Temple's bound or Lehmann's? 8 electrons in 6 orbitals of the molecule S=COCS with its C4–S5 bond stretched to 3.55 Å

The molecule C₂H₄OS₂ (SMILES S=COCS, with its heavy atoms numbered from the left), with its C4–S5 bond stretched from 1.83 to 3.55 Å. Bond lengths in Å: C4–H8 1.09. We keep 8 electrons in 6 atom-centred combinations of RHF/6-31G orbitals, and freeze the other 48. They are 1 = sp(C4→H8), 2 = s(H8), 3 = s(S5), 4 = sp(C4→S5), 5 = p(S5→C4), 6 = p(S5).
H = Σ h_pq E_pq + ½ Σ (pq|rs) (E_pq E_rs − δ_qr E_ps), where E_pq = a†_p↑ a_q↑ + a†_p↓ a_q↓. It is defined by these rounded integrals, in millihartree, with h_pq = h_qp and (pq|rs) = (qp|rs) = (rs|pq). Any others are small, and are set to zero.
h11 = −2301, h22 = −1876, h33 = −2991, h44 = −2101, h55 = −2503, h66 = −2517, h12 = −434, h13 = 2, h14 = −95, h15 = 7, h23 = −1, h24 = 26, h25 = −3, h34 = −4, h35 = −94, h36 = 5, h45 = −15, h46 = 1, h56 = 4
(11|11) = 822, (11|22) = 499, (11|33) = 144, (11|44) = 574, (11|55) = 167, (11|66) = 144, (22|22) = 824, (22|33) = 125, (22|44) = 349, (22|55) = 141, (22|66) = 126, (33|33) = 553, (33|44) = 160, (33|55) = 438, (33|66) = 459, (44|44) = 579, (44|55) = 187, (44|66) = 158, (55|55) = 431, (55|66) = 396, (66|66) = 462
(12|12) = 13, (14|14) = 61, (24|24) = 6, (35|35) = 83, (36|36) = 90, (45|45) = 4, (56|56) = 25
(11|12) = 7, (11|34) = −4, (11|35) = 20, (11|45) = −18, (22|12) = 25, (22|14) = −9, (22|24) = −29, (22|25) = −6, (22|35) = 15, (22|36) = −4, (22|45) = −5, (33|14) = 7, (33|24) = 4, (33|35) = −9, (44|12) = −10, (44|14) = 18, (44|24) = 13, (44|34) = −4, (44|35) = 25, (44|45) = −12, (55|14) = 10, (55|24) = 5, (55|35) = 15, (66|14) = 8, (66|24) = 4
(12|24) = −4, (14|15) = −4, (36|56) = 6

The aim is a narrow proved window on the lowest singlet level. The exact low levels and their states were computed first, by diagonalization. No proof relies on them, but they were used to pose the problem, and help to choose where to start, which bounds to try or keep and when to stop. A ket such as |ud2ud2⟩ is the normalized, spin-adapted configuration with those occupations n1, n2, …, where u and d are single electrons that raise and lower the running spin by ½ (Condon–Shortley phases, creators in orbital order). Numbers are shown rounded, so 0.00 need not be exactly zero, and bounds are rounded outwards. Any number whose inputs aren't all shown comes from unrounded values, and a list of the lowest or largest may stop within a tie.

Setting up
E₁ ≤ E₂ ≤ … are the levels of H on the 105 singlet configurations of 8 electrons.
Measure energies from ⟨ud2ud2|H|ud2ud2⟩ = −11951.5. The mean field of |ud2ud2⟩, F_pq = h_pq + Σ_r n_r [(pq|rr) − ½(pr|rq)], has F11 = −111, F22 = 17.5, F33 = −784.5, F44 = −101, F55 = −234.5, F66 = −415.5, F12 = −428, F14 = −53, F24 = 39, F34 = −10, F35 = −41.5 and F45 = −42, with the rest at most 7 in size.
The lowest diagonal energies:
  |ud2ud2⟩ at 0
  ⟨ud2u2d|H|ud2u2d⟩ = F55 − F66 + ½(55|55) − (55|66) − 1.5(45|45) + ½(56|56) = −234.5 + 415.5 + ½·431 − 396 − 1.5·4 + ½·25 = 7 (p(S5) → p(S5→C4))
  ⟨uu2dd2|H|uu2dd2⟩ = −2(12|12) + (14|14) + (24|24) − 2(45|45) = −2·13 + 61 + 6 − 2·4 = 33
  |uu2d2d⟩ at 48, |2u20d2⟩ at 121.5

A trial state for E₁
Let ψ be the normalized lowest state in a trial space of selected configurations, with the mean μ (an upper bound), the residual r = (H − μ)ψ and the variance σ² = |r|². Select |ud2ud2⟩. Then μ = 0.0 and σ² = 749000. Adding a configuration f, with residual r and Δ = H_ff − μ, should lower μ by the second-order gain √(Δ²/4 + r²) − Δ/2 ≈ r²/Δ. Each addition cancels its share of σ², but brings new residuals.
Candidates to add:
  |202ud2⟩ (s(H8) → sp(C4→H8)): r = −618, Δ = 182.5, gain 533, share 51%
  |uu2dd2⟩: r = 48, Δ = 33, gain 34, share 0.3%
  |022ud2⟩ (sp(C4→H8) → s(H8)): r = −592.6, Δ = 439.5, gain 412, share 47%
Add |202ud2⟩ and |022ud2⟩, the best two of these for μ. Then μ = −718.27 and σ² = 15100. If the first level is E and the second is at least β > μ, then ⟨(H − E)(H − β)⟩ ≥ 0 gives Temple's bound E ≥ μ − σ²/(β − μ), whose last term is the loss.

How many states to follow
The eigenvalues θ₁ ≤ θ₂ ≤ … of H in a trial space of selected configurations (Ritz values) bound the levels from above. Their unit vectors φ_k, with the largest coefficient positive, have residuals r_k = (H − θ_k)φ_k outside that space. Select |ud2ud2⟩, |ud2u2d⟩, |ud2022⟩, |udud22⟩, |202ud2⟩, |022ud2⟩, |202022⟩ and |202u2d⟩. Their matrix's lower triangle:
  |ud2ud2⟩: 0
  |ud2u2d⟩: −4, 7
  |ud2022⟩: −51, 1.4, 180.5
  |udud22⟩: 34, −1, −11, 363
  |202ud2⟩: −618, 0, 0, 0, 182.5
  |022ud2⟩: −592.6, 0, 0, 0, 13, 439.5
  |202022⟩: 0, 0, −603.9, 0, −66, 0, 191.5
  |202u2d⟩: 0, −618, 0, 0, −4, 0, 1.4, 197.5
The lowest Ritz values are −727.6, −523.0, −410.5, 294.5 and 363.2, and |r₁|² = 18600. As no β can pass θ₂, Temple's bound for φ₁ must lose at least 18600/205 = 90. Lehmann's bound is Temple's for m states at once. If level m + 1 is at least β > θ_m, then levels 1 to m are at least the eigenvalues, in order, of the matrix L_kl = θ_k δ_kl − r_k·r_l/√((β − θ_k)(β − θ_l)).
Up to E₅, the exact levels have gaps of over 25 above E₁, E₂, E₃ and E₄. A proof was sought for each. To show Lehmann's bound, the gap above E₃ was picked, by comparing the results for two or more states, leaving out any that needed a longer proof. So follow three states.

A lower bound on E₄
Onsager's argument, a short sum of squares and the bootstrap with a penalty were tried first, without success. Gershgorin's theorem, with positive weights w, comes from a square (w_g c_f ± w_f c_g)² in the amplitudes of each two coupled configurations. Outside a chosen model space, it puts H above the diagonal matrix G_f = H_ff − R_f/w_f, with R_f = Σ |H_fg| w_g over the others outside. If the model space has m configurations, then by min-max level m + 1 is at least the lowest row G_f.
Take |ud2ud2⟩, |ud2u2d⟩ and |ud2022⟩ as the model space. Equal weights give:
  |uu2dd2⟩: 33 − (78 to |2u20d2⟩ + 73.5 to |u022d2⟩ + 51.4 to |0u22d2⟩ + 113 to 12 others) = −283
  |uu2d2d⟩: 48 − (76 to |2u202d⟩ + 74.7 to |u0222d⟩ + 49 to |0u222d⟩ + 112.6 to 12 others) = −264
  |udud22⟩: 363 − (618.01 to |20ud22⟩ + 592.56 to |02ud22⟩ + 48 to |udu2d2⟩ + 222.44 to 16 others) = −1118.01
  |ud2202⟩: 447.5 − (632 to |202202⟩ + 607 to |022202⟩ + 83 to |ud0222⟩ + 156.5 to 10 others) = −1031
The other 98 rows are at least −902. So E₄ ≥ −1119. No weights can lift every row above a configuration's second-order energy, the lowest root of t = H_ff − Σ H_fg²/(H_gg − t), since each neighbour g needs w_g ≥ |H_fg| w_f/(H_gg − t). The lowest root, for |udud22⟩, is t = 363 − 618²/(552.5 − t) − 593²/(795.5 − t) − 48²/(404 − t) − … = −365. The true limit for weights is −396 (computed), the lowest level outside the model space if every coupling is made negative. To reach a target t, start at w = 1 and keep raising each weight to the first whole number above R_f/(H_ff − t).
Take the target t = −420, which bisection finds to be the highest multiple of 10 that weights of up to 40 reach. 10 rows fall short, the worst needing 1481/783 = 1.9 for |udud22⟩, 1478/867.5 = 1.7 for |ud2202⟩ and 1364/897.5 = 1.5 for |ud22ud⟩. The weights settle at 19 for |udud22⟩; 13 for |20ud22⟩; 11 for |ud2202⟩; 10 for |02ud22⟩; 8 for |0u22d2⟩; 2 to 7 for 43 more; 1 elsewhere. For example:
  |udud22⟩: 363 − (618·13 to |20ud22⟩ + 593·10 to |02ud22⟩ + 877 to 17 others)/19 = −418
  |20ud22⟩: 552.5 − (618·19 to |udud22⟩ + 48·4 to |2ud022⟩ + 588 to 13 others)/13 = −411
So E₄ ≥ −420.

Trial states for E₁
Select |ud2ud2⟩, |ud2u2d⟩, |ud2022⟩, |udud22⟩, |202ud2⟩, |022ud2⟩, |202022⟩ and |202u2d⟩, and follow three states. Then θ = (−727.597, −523.0, −410.5) and |r|² = (18600, 204000, 159000). Here φ₁ = 0.75|ud2ud2⟩ + 0.51|202ud2⟩ + 0.38|022ud2⟩ + 0.12|ud2022⟩ + …; φ₂ = 0.76|ud2u2d⟩ + 0.65|202u2d⟩ − 0.01|ud2022⟩ − 0.01|202022⟩ + …; φ₃ = 0.70|ud2022⟩ + 0.69|202022⟩ − 0.13|ud2ud2⟩ − 0.09|022ud2⟩ + …. With β = −420, which isn't above θ₃, there's no bound yet.
Large residuals:
  |2u20d2⟩: H_ff = 121.5, r₁ = 0.75·40 + 0.51·47 − 0.12·7 − 0.11·4.2 = 53, r₂ = −0.54, r₃ = −16
  |ud2202⟩: H_ff = 447.5, r₁ = −0.75·68 + 0.12·4 = −51, r₂ = 0.63, r₃ = 12
  |022u2d⟩: H_ff = 438.5, r₁ = −8.9, r₂ = −0.759·592.6 + 0.65·13 + 0.0062·4 = −441, r₃ = −7.2
  |022022⟩: H_ff = 791.5, r₁ = −80, r₂ = 8.2, r₃ = −0.70·578 + 0.69·13 + 0.091·35 = −392
Add |022u2d⟩ and |022022⟩, the best two of these for the window on E₁. Then θ = (−734.9, −709.9, −535.7) and |r|² = (11100, 8660, 4800). With β = −420, L11 = −734.9 − 11100/315 = −770.1, L22 = −709.9 − 8660/290 = −739.8, L33 = −535.7 − 4800/115.7 = −577.2, L12 = 392/√(315·290) = 1.3, L13 = 4050/√(315·115.7) = 21 and L23 = −697/√(290·115.7) = −3.8. Its eigenvalues give E₁ ≥ −772.5, E₂ ≥ −739.8 and E₃ ≥ −574.9. Choosing by |r₁| gives θ = (−737.4, −536.9, −522.7), |r|² = (10200, 10000, 198000), E₁ ≥ −2510. From here, aim for a window of at most 2 on E₁.
Large residuals:
  |2u202d⟩: H_ff = 130.5, r₁ = 7.5, r₂ = 53, r₃ = 0.75
  |2u20d2⟩: H_ff = 121.5, r₁ = 50, r₂ = −6.7, r₃ = −22
  |202202⟩: H_ff = 801.5, r₁ = −41, r₂ = 5.5, r₃ = 13
  |20ud22⟩: H_ff = 552.5, r₁ = 24, r₂ = −6.1, r₃ = −24
  |u220d2⟩: H_ff = 448.5, r₁ = −30, r₂ = 3.9, r₃ = 20
  |ud2202⟩: H_ff = 447.5, r₁ = −48, r₂ = 6.5, r₃ = 18
  |uu2dd2⟩: H_ff = 33, r₁ = 34, r₂ = −4.5, r₃ = −14
  |022202⟩: H_ff = 715.5, r₁ = −19, r₂ = 2.5, r₃ = 7.4
  |02ud22⟩: H_ff = 795.5, r₁ = 26, r₂ = −2.7, r₃ = −16
  |002222⟩: H_ff = 540.5, r₁ = 13, r₂ = −2.4, r₃ = 36
This step's goal is to bring the window on E₁ below 1.8. Steps of up to six configurations were tried, but the best of each size falls short of that. Add all but |2u202d⟩, |20ud22⟩, |02ud22⟩ and |002222⟩, the best six of these for the window on E₁. Then θ = (−750.8, −710.1, −539.7) and |r|² = (2140, 8560, 3190). With β = −420, L11 = −750.77 − 2138/331 = −757.23, L22 = −710.1 − 8560/290 = −739.6, L33 = −539.7 − 3190/120 = −566.3, L12 = −525/√(331·290) = −1.7, L13 = 425/√(331·120) = 2.1 and L23 = −138/√(290·120) = −0.74. Its eigenvalues give E₁ ≥ −757.5, E₂ ≥ −739.5 and E₃ ≥ −566.3. Choosing by |r₁| gives θ = (−747.9, −710.0, −539.1), |r|² = (5420, 8580, 3850), E₁ ≥ −765.0.
The largest |r| are 54 on |2u202d⟩, 37 on |ud22ud⟩ and 36 on |002222⟩. Totals above each cut:
  above 20: nine configurations, gain 1.1, 7.9, 3.0, share 72%, 89%, 95%
  above 10: 13 configurations, gain 1.3, 8.4, 3.0, share 80%, 96%, 96%
  above 5: 23 configurations, gain 1.5, 8.6, 3.1, share 94%, 99.5%, 99%
  above 3: 30 configurations, gain 1.6, 8.6, 3.1, share 98%, 99.8%, 99.7%
Here the gains are second-order estimates, and the shares are parts of |r|², for each state in turn. This step's goal is to bring the window on E₁ below 1.8. Of the cuts on |r| that were tried (50, 30, 20, 10 and 5), take the highest that meets the goal. Add all above 10, and then any whose new residuals are above it, which takes the trial space from 16 to 32 configurations. Then θ = (−752.93, −723.87, −544.64) and |r|² = (414, 221, 253). With β = −420, L11 = −752.932 − 414/333 = −754.175, L22 = −723.867 − 221/304 = −724.59, L33 = −544.637 − 253/124.6 = −546.67, L12 = 19.6/√(333·304) = 0.062, L13 = 241/√(333·124.6) = 1.2 and L23 = −31.3/√(304·124.6) = −0.16. Its eigenvalues give E₁ ≥ −754.19, E₂ ≥ −724.60 and E₃ ≥ −546.67.

Result
Here φ₁ = 0.72|ud2ud2⟩ + 0.49|202ud2⟩ + 0.36|022ud2⟩ + 0.18|ud2022⟩ + …; φ₂ = 0.75|ud2u2d⟩ + 0.50|202u2d⟩ + 0.38|022u2d⟩ − 0.09|2u202d⟩ + …; φ₃ = 0.71|ud2022⟩ + 0.58|202022⟩ + 0.30|022022⟩ − 0.17|ud2ud2⟩ + ….
So E₁ lies in [−754.19, −752.93], a window of 1.26. Also E₂ lies in [−724.6, −723.86] and E₃ lies in [−546.67, −544.63]. Diagonalization gives E₁ = −753.29, E₂ = −724.07, E₃ = −544.98 and E₄ = −364 (computed). Even with the exact E₂ as β, Temple's bound for φ₁ would lose 414/29 = 14.